First hole band in a continuum model of twisted bilayer MoS₂ at 2.5°, with a 20 meV bias

Take a moiré period of 7.2 nm and a mass of 0.55 mₑ, rounded so that a wave p = (h, j), in reciprocal vectors 60° apart, costs 70|p|² = 70(h² + hj + j²) meV. Summing over g = (1, 0), (−1, 1), (0, −1), and with illustrative couplings, one valley's holes see −16 Σ cos(g·r + 108°) + 10 in layer 1 and −16 Σ cos(g·r − 108°) − 10 in layer 2. Tunnelling out of layer 2 multiplies by −18 Σ exp(iq·r), over q = (−1/3, −1/3), (2/3, −1/3), (−1/3, 2/3). Bloch vector k has p = k + G + K in layer 1 and k + G − K in layer 2, with K = (1/3, 1/3). G is any reciprocal vector. With bands E₁(k) ≤ E₂(k) ≤ …, bound the first one's width W and the gap Δ = min E₂ − max E₁, and test whether the band is topological.

Bounds not marked as approximate are rounded outwards (lower ones down, upper ones up), scaled squared distances up and margins down. Percentages and bounds on W and Δ come from the printed numbers.

The potential is at least −57 and the tunnelling at most 54 in norm, so H ≥ 70|p|² − 111. Using that on the waves beyond a cutoff, in the Schur complement, gives a lower matrix to set against Ritz's. At Γ and ±K, combine each wave with its turns by 120°, which takes (1, 0) to (−1, 1), and by 240°, weighted by 1, ωᵐ and ω²ᵐ, with ω = exp(2πi/3). H conserves this rotation index m, and the waves with |p|² ≤ 1/3 give these small matrices:

k | m | layer: diagonal entry | size of coupling | lowest level ≤ | with more waves
Γ | 0 | 1: 70/3 + 10 − 16 cos 108° ≈ 38.28; 2: 70/3 − 10 − 16 cos 108° ≈ 18.28 | 36 | −9.0 | [−11.3, −11.2]
Γ | 1 | 1: 70/3 + 10 − 16 cos 228° ≈ 44.04; 2: 70/3 − 10 − 16 cos 228° ≈ 24.04 | 18 | 13.5 | [4.0, 4.1]
Γ | 2 | 1: 70/3 + 10 − 16 cos 348° ≈ 17.68; 2: 70/3 − 10 − 16 cos 348° ≈ −2.32 | 18 | −12.9 | [−14.6, −14.5]
K | 0 | 1: 70/3 + 10 − 16 cos 108° ≈ 38.28; 2: −10 | 18√3 | −25.2 | [−28.8, −28.7]
K | 1 | 1: 70/3 + 10 − 16 cos 348° ≈ 17.68 | – | 17.7 | [5.2, 5.3]
K | 2 | 1: 70/3 + 10 − 16 cos 228° ≈ 44.04 | – | 44.1 | [19.3, 19.4]
−K | 0 | 1: 10; 2: 70/3 − 10 − 16 cos 108° ≈ 18.28 | 18√3 | −17.3 | [−20.6, −20.5]
−K | 1 | 2: 70/3 − 10 − 16 cos 348° ≈ −2.32 | – | −2.3 | [−11.5, −11.4]
−K | 2 | 2: 70/3 − 10 − 16 cos 228° ≈ 24.04 | – | 24.1 | [9.7, 9.8]

In the whole zone |k| ≤ 1/√3, and one lower matrix serves for all levels below 7 if the omitted waves lie higher:

waves | omitted waves at least | upper − lower for E₁ and E₂ at the corners
24 | 70(√(13/3) − 1/√3)² − 111 ≈ 47 | up to about 1.3
42 | 70(√(19/3) − 1/√3)² − 111 ≈ 152 | up to about 0.017
72 | 70(√(31/3) − 1/√3)² − 111 ≈ 376 | up to about 2.4×10⁻⁵

The rotations and a mirror with complex conjugation leave 1/6 of the zone, a triangle with corners Γ = (0, 0), K′ = (2/3, −1/3) and K = (1/3, 1/3) (K′ is equivalent to −K). Cut it into cells, and let μ ≤ E₁ be the lower matrix's least eigenvalue. For any point c, μ − 70|k − c|² is concave in k, so its least value at the corners bounds the whole cell. With rounded entries, four triangles give E₁ ≥ −30.1:

corners | μ there | c | 70 × squared distance to c | least difference
Γ, (1/3, −1/6), (1/6, 1/6) | −14.6, −20.2, −24.4 | (0.19, 0.12) | 5.2, 4.4, 0.2 | −24.6
(1/6, 1/6), (1/3, −1/6), K | −24.4, −20.2, −28.8 | (0.33, 0.21) | 2.5, 9.9, 1.1 | −30.1
(1/3, −1/6), (1/2, 0), K | −20.2, −25.1, −28.8 | (0.33, 0.21) | 9.9, 2.7, 1.1 | −30.1
(1/3, −1/6), K′, (1/2, 0) | −20.2, −20.6, −25.1 | (0.51, −0.04) | 4.9, 4.6, 0.1 | −25.2

From above, freeze each cell's lowest state at its centre. Its energy is convex in k, so the corners prove E₁ ≤ −12.3:

corners | frozen state's energy there
Γ, (1/6, −1/12), (1/6, 1/6) | −12.3, −15.9, −22.6
(1/6, −1/12), (1/3, −1/6), (1/6, 1/6) | −16.3, −18.1, −21.8
(1/6, 1/6), (1/3, −1/6), K | −24.1, −15.0, −27.4
(1/3, −1/6), K′, K | −17.2, −14.1, −23.5

E₂ is bounded from below like E₁, after adding to the lower matrix a large multiple of the projector on the centre's lowest state, which has rank one. Conversely, E₁ ≤ −28.7934 at K, E₁ ≥ −14.5383 at Γ and E₂ ≤ −11.4213 at K′, so Δ ≤ 3.1170 and W ≥ 14.2551. The slack is the distance to that, as a share of it. Now bisect the worst cell repeatedly, each half keeping its parent's bound if that is better. Here the corner values and distances aren't rounded.

triangles, at most | min E₁ ≥ | max E₁ ≤ | min E₂ ≥ | W ≤ | slack | time
4 | −30.0 | −12.3 | −13.9 | 17.7 | 24% | 0.2 s
16 | −28.7980 | −14.5346 | −11.9495 | 14.2634 | 0.058% | 0.7 s
64 | −28.7980 | −14.5346 | −11.4214 | 14.2634 | 0.058% | 1.6 s

So 14.2551 ≤ W ≤ 14.2634 and 3.1132 ≤ Δ ≤ 3.1170 meV. The band is isolated, with Δ/W ≥ 0.21, and has m = 2, 0 and 0 at Γ, K and −K. Up to sign, their sum is the Chern number modulo 3, so it isn't zero.

As the phase varies from its 108°, these are the lowest state's m and the least margin by which it lies below the next:

phase | Γ | K | −K
10° | 0, by 40 | 0, by 57 | 0, by 47
40° | 0, by 30 | 0, by 52 | 0, by 38
70° | 0, by 15 | 0, by 43 | 0, by 23
100° | 2, by 0.0080 | 0, by 35 | 0, by 11
130° | 2, by 9.5 | 0, by 32 | 0, by 5.8
160° | 2, by 7.9 | 0, by 33 | 0, by 7.4

So bands 1 and 2 touch at Γ between 70 and 100°.